Ground state of 5 logarithmic charges on the half-line x > −2 beside 2 fixed charges

5 classical unit charges move on the half-line x > −2, with the pair energy −ln|x − x′|. Each also has the energy U(x) = x − 3 ln|x + 2| − 3 ln|x|, from a uniform field, a charge 3 fixed at −2 and a charge 3 fixed at 0. Find the lowest energy E₀, and how many charges lie on each side of 0.

Bounds, including the cost of any other n, are rounded outwards (lower ones down, upper ones up). Gaps come from the printed bounds.

With the order fixed, and the number n of charges left of 0, every term is convex, so the energy lies above its tangent plane and a stationary point is that sector's minimum. Following Stieltjes, let y = Π(x − x_i). The force on x_i from the other mobile charges is y″/(2y′), and must equal U′ = 1 − 3/(x + 2) − 3/x. So (x² + 2x)y″ + (−2x² + 8x + 12)y′ vanishes at all 5 zeros of y, and is a multiple of y. The leading power fixes the factor as −10x + λ, with λ still free.

Moving −10xy to the left leaves a tridiagonal eigenvalue problem for λ:
1 ↦ 10x
x ↦ 8x² + 8x + 12
x² ↦ 6x³ + 18x² + 28x
x³ ↦ 4x⁴ + 30x³ + 48x²
x⁴ ↦ 2x⁵ + 44x⁴ + 72x³
x⁵ ↦ 60x⁵ + 100x⁴
The leading minors of λ minus this matrix, by the three-term recursion, are
λ
λ² − 8λ − 120
λ³ − 26λ² − 200λ + 2160
λ⁴ − 56λ³ + 292λ² + 10464λ − 30240
λ⁵ − 100λ⁴ + 2468λ³ + 5104λ² − 433056λ + 708480
λ⁶ − 160λ⁵ + 8268λ⁴ − 131776λ³ − 797696λ² + 24599040λ − 36460800

The last has 6 real roots. Each gives a y with a different n, as isolating its zeros in interval arithmetic shows, so every sector is covered. Σx and E use the unrounded zeros.
λ | Σx | zeros | n | E, at least
−12.051 | 36.026 | 2.309, 4.198, 6.518, 9.47, 13.531 | 0 | −38.429379
1.583 | 29.209 | −1.241, 3.28, 5.696, 8.693, 12.781 | 1 | −37.4966
16.314 | 21.843 | −1.438, −0.913, 4.591, 7.725, 11.878 | 2 | −32.9161
32.622 | 13.689 | −1.556, −1.149, −0.687, 6.37, 10.711 | 3 | −24.6066
50.745 | 4.627 | −1.637, −1.305, −0.928, −0.531, 9.027 | 4 | −12.3168
70.787 | −5.394 | −1.697, −1.419, −1.099, −0.758, −0.421 | 5 | 4.3373
Each sector attains its E, so −38.429379 ≤ E₀ ≤ −38.429378, with n = 0. Any other n costs at least 0.93 more. For n = 0, y ≈ x⁵ − 36.03x⁴ + 479.8x³ − 2931x² + 8129x − 8095.

Cluster bounds, for comparison. Averaging over all subsets of m charges, E is 20/(m(m − 1)) times the mean energy of a subset in the weaker field tU, with t = (m − 1)/4. The same equation gives a subset's minimum. The last column is the gap per pair, relative to the unit coupling.
m | t | best positions | minimum | factor | lower bound | gap
2 | 1/4 | 3.227, 11.17 | −4.33546 | 10 | −43.355 | 49%
3 | 1/2 | 2.725, 6.512, 12.371 | −12.18864 | 10/3 | −40.629 | 22%
4 | 3/4 | 2.469, 4.976, 8.309, 13.063 | −23.56551 | 5/3 | −39.276 | 8.5%